Cutting planes from counting electrons and coupling spins: 10 electrons in 9 orbitals of CoB at 2.20 Å

CoB, with its nuclei 2.20 Å apart along z. We keep 10 electrons in 9 atom-centred combinations of ROHF/def2-TZVP orbitals of the triplet, and freeze the other 22. They are 1 = dxy(Co), 2 = dyz(Co), 3 = dxz(Co), 4 = s(Co), 5 = sp(B→Co), 6 = dx²−y²(Co), 7 = dz²(Co), 8 = px(B), 9 = py(B).

H = Σ h_pq E_pq + ½ Σ (pq|rs)(E_pq E_rs − δ_qr E_ps), where E_pq = a_p†a_q + b_p†b_q, and a and b annihilate up and down electrons. Our bounds are for this finite model, defined by these rounded integrals, with h_pq = h_qp, (pq|rs) = (qp|rs) = (rs|pq) and all others zero. Repulsion integrals under 2 were replaced by their mean field. All energies are in millihartree.
h11 = −6850, h22 = −6846, h33 = −6846, h44 = −3485, h55 = −2994, h66 = −6939, h77 = −6807, h88 = −2362, h99 = −2362, h29 = 63, h38 = 63, h45 = −251, h47 = −744, h57 = 125
(11|11) = 896, (11|22) = 826, (11|33) = 826, (11|44) = 384, (11|55) = 282, (11|66) = 873, (11|77) = 812, (11|88) = 222, (11|99) = 222, (22|22) = 890, (22|33) = 824, (22|44) = 386, (22|55) = 294, (22|66) = 839, (22|77) = 838, (22|88) = 227, (22|99) = 228, (33|33) = 890, (33|44) = 386, (33|55) = 294, (33|66) = 839, (33|77) = 838, (33|88) = 228, (33|99) = 227, (44|44) = 293, (44|55) = 238, (44|66) = 386, (44|77) = 385, (44|88) = 200, (44|99) = 200, (55|55) = 526, (55|66) = 283, (55|77) = 294, (55|88) = 436, (55|99) = 436, (66|66) = 925, (66|77) = 825, (66|88) = 222, (66|99) = 222, (77|77) = 879, (77|88) = 227, (77|99) = 227, (88|88) = 480, (88|99) = 431, (99|99) = 480
(12|12) = 34, (13|13) = 34, (14|14) = 9, (16|16) = 19, (17|17) = 39, (23|23) = 33, (24|24) = 10, (25|25) = 3, (26|26) = 34, (27|27) = 23, (34|34) = 10, (35|35) = 3, (36|36) = 34, (37|37) = 23, (45|45) = 10, (46|46) = 8, (47|47) = 29, (48|48) = 3, (49|49) = 3, (57|57) = 5, (58|58) = 34, (59|59) = 34, (67|67) = 40, (89|89) = 25
(11|29) = −14, (11|38) = −14, (11|45) = 14, (11|47) = 94, (11|57) = −26, (22|29) = −15, (22|38) = −14, (22|45) = 15, (22|47) = 105, (22|56) = −2, (22|57) = −24, (22|67) = 18, (33|29) = −14, (33|38) = −15, (33|45) = 15, (33|47) = 105, (33|56) = 2, (33|57) = −24, (33|67) = −18, (44|45) = 9, (44|47) = 23, (44|57) = −5, (55|29) = 4, (55|38) = 4, (55|45) = 14, (55|47) = 17, (55|57) = 20, (66|29) = −14, (66|38) = −14, (66|45) = 14, (66|47) = 96, (66|57) = −27, (77|29) = −14, (77|38) = −14, (77|45) = 15, (77|47) = 113, (77|57) = −25, (88|45) = 2, (88|47) = 6, (88|57) = 12, (99|45) = 2, (99|47) = 6, (99|57) = 12
(12|34) = 5, (12|35) = 2, (12|36) = 15, (12|37) = 8, (12|58) = 2, (13|24) = 5, (13|25) = 2, (13|26) = −15, (13|27) = 8, (13|59) = 2, (14|17) = 3, (15|17) = −4, (15|23) = 2, (17|23) = −18, (24|25) = 2, (24|26) = −5, (24|27) = 5, (24|59) = 4, (25|26) = −2, (25|49) = 2, (25|59) = 5, (26|27) = −8, (26|59) = −2, (29|45) = 2, (29|47) = −3, (34|35) = 2, (34|36) = 5, (34|37) = 5, (34|58) = 4, (35|36) = 2, (35|48) = 2, (35|58) = 5, (36|37) = 8, (36|58) = 2, (38|45) = 2, (38|47) = −3, (45|57) = 2, (46|67) = 4, (47|57) = −3, (48|58) = 2, (49|59) = 2, (56|67) = −4

How far can a lower bound on the energy E of the lowest triplet be raised by linear inequalities that can be derived by hand, with no new matrix conditions? The variational 2-RDM (two-electron reduced density matrix) lower bound, or bootstrap, is a semidefinite program. Its unknowns are the one- and two-body moments (expectation values), and it minimizes ⟨H⟩ under conditions that the true state meets. The moments that it finds, the minimizer, need not be those of any state. They can be taken real, and averaged over spin rotations and the changes of orbitals' signs that leave H unchanged. For an open shell, averaging over rotations makes the program smaller but the bound weaker. We start with the sum rules ⟨N⟩ = 10, ⟨E_pq N⟩ = 10⟨E_pq⟩ and ⟨S²⟩ = 2, and with ⟨O†O⟩ ≥ 0 for every O that removes two electrons (the P condition), adds two (Q) or moves one (G). At each step we try several further conditions, and keep the cheapest that gains at least half as much as the best.

For orbital 1, say, n1 = E11, m1 = 2 − n1, q1 = n1 − 1, S1 is its spin, and z1, s1 and d1 project on zero, single and double occupation. A configuration lists the number of electrons in each orbital. The upper bound comes from a truncated configuration-interaction (CI) trial state, here multireference CISD (up to two electrons moved from 222111100 or 222021100), at −32866.139. Its main configurations, with their weights rounded down, are 222111100 54.4%, 222021100 26.1%, 222201100 7.4%, 221111110 3.1%, 212111101 3.1%, 221201110 1.4%. We build several such states with the help of full CI, which is affordable here, and pick one with a small error. Full CI also guides the search, by showing how much is left to gain. Numbers are computed in floating point unless they are called proved. Proved bounds are rounded outwards. Unproved energies and gains can be off by 1 in their last digit, as we round them so that they add up. Working uses the printed numbers, an expectation value given without working uses the unrounded moments, and a 0 may be a small number rounded.

Step 1. P, Q and G give −32895.407, which leaves a gap of 29.268. We show a few of the moments, rounded, in units of 10⁻³. We mostly pick ones that differ a lot from the trial state's, or that a test below depends on.
moment | meaning | trial state | minimizer
m1 | holes in dxy(Co) | 1 | 310
q4 | excess electrons in s(Co) | −173 | −39
q7 | excess electrons in dz²(Co) | 11 | 446
s7 | dz²(Co) singly occupied | 987 | 547
q5n8 | excess electrons in sp(B→Co) times electrons in px(B) | −15 | −53
E74 | an electron from s(Co) to dz²(Co) | 28 | −54
E75 | an electron from sp(B→Co) to dz²(Co) | 62 | 127
Against the trial state, the minimizer changes the terms of H that move no electrons by +1.79. Among the others, it saves most on moving an electron from s(Co) to dz²(Co) (−13.08), then an electron from sp(B→Co) to dz²(Co) (−7.75), then an electron from dx²−y²(Co) to dz²(Co) (−6.98).

To find the numbered tests, we scan thousands of simple inequalities at the minimizer, and pick a few that it breaks, favouring short ones with a large estimated gain.

(1) X = q4 + q5 + n8 + n9, the electrons in s(Co), sp(B→Co), px(B) and py(B) less 2, takes integer values, so X² ≥ X.
⟨X⟩ = ⟨q4 + q5 + n8 + n9⟩ = −39 + 62 + 136 + 136 = 295
⟨X²⟩ = ⟨2 + n8 + n9 − s4 − s5 + 2 d8 + 2 d9 + 2 q4q5 + 2 q4n8 + 2 q4n9 + 2 q5n8 + 2 q5n9 + 2 n8n9⟩ = 2000 + 136 + 136 − 680 − 641 + 2(3) + 2(3) + 2(−287) + 2(5) + 2(5) + 2(−53) + 2(−53) + 2(0) = 197
⟨½X(X − 1)⟩ = ½(197) − ½(295) = −49, which is impossible. The trial state gives 2.5.

(2) An odd number of electrons in s(Co), sp(B→Co) and py(B) leaves a net spin. With Y = q4 + q5 + 2 n8 + n9 − 1 and T = S4 + S5 − S9, Y + 2Tz is odd, so its square is at least 1, and averaging over rotations gives 3Y² + 4T² ≥ 3.
⟨Y²⟩ = ⟨3 − 2 q4 − 2 q5 − n9 − s4 − s5 + 8 d8 + 2 d9 + 2 q4q5 + 4 q4n8 + 2 q4n9 + 4 q5n8 + 2 q5n9 + 4 n8n9⟩ = 3000 − 2(−39) − 2(62) − 136 − 680 − 641 + 8(3) + 2(3) + 2(−287) + 4(5) + 2(5) + 4(−53) + 2(−53) + 4(0) = 665
⟨T²⟩ = ⟨¾ s4 + ¾ s5 + ¾ s9 + 2 S4·S5 − 2 S4·S9 − 2 S5·S9⟩ = ¾(680) + ¾(641) + ¾(130) + 2(−467) − 2(−11) − 2(12) ≈ 152
⟨3Y² + 4T² − 3⟩ = 3(665) + 4(152) − 3000 = −397, which is impossible. The trial state gives 161. Mixing in 397/558 ≈ 71% of the trial state would repair it, so alone it can close at most that much of the gap.

A condition's cost is its number of Lagrange multipliers: one for an equation or inequality, and r(r + 1)/2 for each spin block with r rows, which makes 10044 for P, Q and G. Its gain is the rise in the bound when we add it and solve again.
condition | cost | gain
(1) alone | 1 | 6.632
(2) alone | 1 | 1.102
(1) and (2) | 2 | 6.632
We keep (1) alone, and the gap falls to 22.636.

Step 2.
moment | meaning | trial state | minimizer
q7 | excess electrons in dz²(Co) | 11 | 387
s7 | dz²(Co) singly occupied | 987 | 608
m1q6 | holes in dxy(Co) times excess electrons in dx²−y²(Co) | 0 | 212
q4q7 | excess electrons in s(Co) times excess electrons in dz²(Co) | −4 | −75
E74 | an electron from s(Co) to dz²(Co) | 28 | −15

(3) X = m1 + m2 − q6, or 5 less the electrons in dxy(Co), dyz(Co) and dx²−y²(Co), takes integer values, so X² ≥ X.
⟨X⟩ = ⟨m1 + m2 − q6⟩ = 263 + 283 − 209 = 337
⟨X²⟩ = ⟨1 + m1 + m2 + 2 z1 + 2 z2 − s6 + 2 m1m2 − 2 m1q6 − 2 m2q6⟩ = 1000 + 263 + 283 + 2(1) + 2(2) − 791 + 2(69) − 2(212) − 2(105) = 265
⟨½X(X − 1)⟩ = ½(265) − ½(337) = −36, which is impossible. The trial state gives 0.6.

(4) An odd number of electrons in s(Co), sp(B→Co) and dz²(Co) leaves a net spin. With Y = q4 + q5 + q7 and T = S4 + S5 + S7, Y + 2Tz is odd, so 3Y² + 4T² ≥ 3.
⟨Y²⟩ = ⟨3 − s4 − s5 − s7 + 2 q4q5 + 2 q4q7 + 2 q5q7⟩ = 3000 − 658 − 633 − 608 + 2(−297) + 2(−75) + 2(8) = 373
⟨T²⟩ = ⟨¾ s4 + ¾ s5 + ¾ s7 + 2 S4·S5 + 2 S4·S7 + 2 S5·S7⟩ = ¾(658) + ¾(633) + ¾(608) + 2(−457) + 2(43) + 2(−100) ≈ 396
⟨3Y² + 4T² − 3⟩ = 3(373) + 4(396) − 3000 = −297, which is impossible. The trial state gives 69. So alone it can close at most 297/366 ≈ 81% of the gap.

A triangle inequality says that the probabilities of an occupation pattern on three spin orbitals and of its opposite have a nonnegative sum.
condition | cost | gain
(3) alone | 1 | 0.124
(4) alone | 1 | 0.164
(2) alone | 1 | 0.000
(3) and (4) | 2 | 0.286
(3) for every choice of orbitals | 84 | 0.544
(4) for every choice of orbitals | 84 | 0.164
all triangle inequalities | 1632 | 0.400
The last addition has cut the gain of (2) from 1.102 to 0.000. We keep (3) and (4), and the gap falls to 22.350.

Step 3.
moment | meaning | trial state | minimizer
q7 | excess electrons in dz²(Co) | 11 | 425
s7 | dz²(Co) singly occupied | 987 | 570
m1q6 | holes in dxy(Co) times excess electrons in dx²−y²(Co) | 0 | 194
m2q7 | holes in dyz(Co) times excess electrons in dz²(Co) | 5 | 235
E74 | an electron from s(Co) to dz²(Co) | 28 | −22

(5) An odd number of electrons in dyz(Co), dz²(Co) and py(B) leaves a net spin. With Y = m2 − q7 − n9 and T = S2 − S7 + S9, Y + 2Tz is odd, so 3Y² + 4T² ≥ 3.
⟨Y²⟩ = ⟨1 + m2 + n9 + 2 z2 − s7 + 2 d9 − 2 m2q7 − 2 m2n9 + 2 q7n9⟩ = 1000 + 304 + 125 + 2(2) − 570 + 2(3) − 2(235) − 2(134) + 2(46) = 223
⟨T²⟩ = ⟨¾ s2 + ¾ s7 + ¾ s9 − 2 S2·S7 + 2 S2·S9 − 2 S7·S9⟩ = ¾(301) + ¾(570) + ¾(119) − 2(14) + 2(−86) − 2(−1) = 544.5
⟨3Y² + 4T² − 3⟩ = 3(223) + 4(544.5) − 3000 = −153, which is impossible. The trial state gives 46. So alone it can close at most 153/199 ≈ 77% of the gap.

(6) X = m1 + m3 − q6, or 5 less the electrons in dxy(Co), dxz(Co) and dx²−y²(Co), takes integer values, so X² ≥ X.
⟨X⟩ = ⟨m1 + m3 − q6⟩ = 235 + 315 − 197 = 353
⟨X²⟩ = ⟨1 + m1 + m3 + 2 z1 + 2 z3 − s6 + 2 m1m3 − 2 m1q6 − 2 m3q6⟩ = 1000 + 235 + 315 + 2(1) + 2(2) − 803 + 2(56) − 2(194) − 2(101) = 275
⟨½X(X − 1)⟩ = ½(275) − ½(353) = −39, which is impossible. The trial state gives 0.6.

condition | cost | gain
(5) alone | 1 | 0.062
(6) alone | 1 | 0.161
(2) alone | 1 | 0.000
(5) and (6) | 2 | 0.161
(6) for every choice of orbitals | 84 | 0.498
(5) for every choice of orbitals | 252 | 0.066
all triangle inequalities | 1632 | 0.171
We keep (6) for every choice of orbitals, and the gap falls to 21.852.

One more scan finds no promising inequality that differs much from the earlier tests, so we stop.

Erdahl's T1 condition is ⟨O†O + OO†⟩ ≥ 0 for any sum O of products of three annihilators. The three-body terms cancel. T2 is like T1, but for products of a creator followed by two annihilators. T2′ extends T2 by letting each of its two squares add its own single annihilators, on any of the same orbitals, to O.
These three additions cost 87, and close 25% of the gap. Leaving out each addition in turn would lose 6.995, 0.240 and 0.498. For comparison, P, Q and G would leave 24.644 with all of T1 at a cost of 32490, or 11.960 with all of T2′ at a cost of 332028. On top of all of T2′, our inequalities would still gain 4.477, so it doesn't imply them all.

For the member of the multiplet with Sz = S, which S₊ annihilates, instead of the average over rotations, P, Q and G alone would cost 29151 and leave an energy gap of 18.540.

For the conditions that we kept, the Lagrange multipliers write H as a constant plus terms with nonnegative expectation values (a sum-of-squares certificate, too long to print). Rounding them and the trial state, checking in exact arithmetic and rounding the result outwards proves −32887.991 ≤ E ≤ −32866.138.
Evaluating the certificate in the trial state shows where the remaining gap is, rounded so as to add up: 1.788 in P, 3.475 in Q, 15.868 in G, 0.586 in (1), 0.096 in (3) and (4) and 0.039 in (6) for every choice of orbitals. Full CI gives −32866.823, so 0.684 of the gap is the trial state's own error.